Quantum energy of scalar vibrations on a three-dimensional net with coordination 2, 3, 4 and 6 at T = 1/4

The infinite net has sites A to E in each cell (r₁,r₂,r₃). The bonds are A–B(1,0,0), A–C, A–C(0,0,−1), A–D(0,1,−1), B–C, C–D, C–E, C–E(0,0,−1), D–E(1,0,0) and their translates, where a bare letter means cell 0. Each site has one displacement u, with mass 1 on A, B, C, E and 4 on D. Bonds have energy ½κ(u − u′)², with κ = 1 on every bond. With ħ and Boltzmann's constant 1, bound W, the excess of the quantum over the classical mean energy per mode.

Bounds are rounded outwards (lower ones down, upper ones up), and the gaps between them come from the printed numbers. The factor by which the site weights grow is rounded up to a multiple of 1/2.

W is the mean of g = T(y coth y − 1), y = 2√x, over the eigenvalues x = ω² of D, the matrix of force constants with each row divided by the mass of its site. As a sum of 2Tx/(x + ν²) over Matsubara frequencies ν, g(x) has derivatives of alternating sign. The absolute entries of D map the site weights (4, 2, 7, 1, 3) to (33, 15, 59, 17/4, 24), at most 17/2 times as much, so x ≤ 17/2.

Site A has one spring to mass 4 and three springs to mass 1, so Dᵢᵢ = 4 and (D²)ᵢᵢ = 4² + 1/4 + 3×1 = 77/4.
Site B has two springs to mass 1, so Dᵢᵢ = 2 and (D²)ᵢᵢ = 2² + 2×1 = 6.
Site C has one spring to mass 4 and five springs to mass 1, so Dᵢᵢ = 6 and (D²)ᵢᵢ = 6² + 1/4 + 5×1 = 165/4.
Site D has three springs to mass 1, so Dᵢᵢ = 3/4 and (D²)ᵢᵢ = (3/4)² + 3×1/4 = 21/16.
Site E has one spring to mass 4 and two springs to mass 1, so Dᵢᵢ = 3 and (D²)ᵢᵢ = 3² + 1/4 + 2×1 = 45/4.

For k = 0, 1, …, the moments mₖ = ⟨xᵏ⟩ begin 1, 63/20, 253/16, 30903/320, 830689/1280, 23514183/5120. The means of (17/2 − x)xᵏ begin 107/20, 877/80, 12107/320, 220013/1280, 4729243/5120.

A Gauss, Radau or Lobatto rule replaces the spectrum by a few weighted nodes with the same moments up to order K, fixing none, one or both ends of x's range as nodes. The others are the roots of a polynomial that is orthogonal under the weight which vanishes at those ends. The rule integrates a Hermite interpolant of g, whose remainder has one sign, so rules with a node at 0 give lower bounds and the others upper bounds.
K = 1: Lobatto gives (107/170) g(0) + (63/170) g(17/2), so W ≥ 0.447.
   Gauss gives g(63/20), so W ≤ 0.639.
K = 2: Radau gives 0.3725 g(0) + 0.6275 g(1265/252), so W ≥ 0.546.
   Radau gives 0.8293 g(877/428) + 0.17066 g(17/2) ≈ 0.3901 + 0.2061, so W ≤ 0.597.
K = 3: Lobatto gives 0.25572 g(0) + 0.62914 g(3.451) + 0.11514 g(17/2) ≈ 0 + 0.4278 + 0.1391, so W ≥ 0.566.
   Gauss, from the roots of 4712x² − 37410x + 43333, gives 0.6600 g(1.408) + 0.34001 g(6.5313) ≈ 0.233 + 0.350, so W ≤ 0.583.
K = 4: Radau, from the roots of 173332x² − 1655139x + 2994568, gives 0.1742 g(0) + 0.58160 g(2.4252) + 0.2441824 g(7.123760) ≈ 0 + 0.30925 + 0.26484, so W ≥ 0.5740.
   Radau, from the roots of 526320x² − 3230888x + 2898247, gives 0.54723 g(1.0909) + 0.375265 g(5.04773) + 0.077504 g(17/2) ≈ 0.15787 + 0.32785 + 0.09361, so W ≤ 0.5794.
K = 5: Lobatto, from the roots of x² − 7.999710x + 11.92966, gives 0.1377 g(0) + 0.539558 g(1.98263) + 0.267108 g(6.01708) + 0.05565 g(17/2) ≈ 0 + 0.24771 + 0.26086 + 0.06721, so W ≥ 0.5757.
   Gauss, from the roots of 5216924x³ − 61878465x² + 185896436x − 110928678, gives 0.4171 g(0.7912) + 0.39624 g(3.5957) + 0.18668 g(7.4742) ≈ 0.09211 + 0.27700 + 0.20852, so W ≤ 0.5777.

Gaps are relative to the last row's midpoint, W ≈ 0.577, and some odd K are skipped.
K | W ≥ | W ≤ | gap/W
6 | 0.57680 | 0.57734 | 0.094%
7 | 0.57699 | 0.57719 | 0.035%
8 | 0.577072 | 0.577138 | 0.011%
10 | 0.5771102 | 0.5771166 | 0.0011%
12 | 0.57711323 | 0.57711397 | 0.00013%
13 | 0.57711357 | 0.57711382 | 4.3×10⁻⁵%
These rules and 16 exact moments took 0.2 s. The Wigner–Kirkwood series begins 21/20 − 253/180 + 10301/3150 − 830689/94500 ≈ −5.876, with growing terms. At K = 8, knowing only x ≤ 17 gives W ≤ 0.577163, and having no ceiling W ≤ 0.577184, which multiply the gap by 1.4 and 1.7.

Taking diagonal elements on D alone, with moments 1, 3/4, 21/16, 307/64, 6341/256, 154627/1024, …, bounds its kinetic energy per coordinate: 0.221152588 ≤ ⟨p²/2m⟩ ≤ 0.221152639, where classically it is 1/8.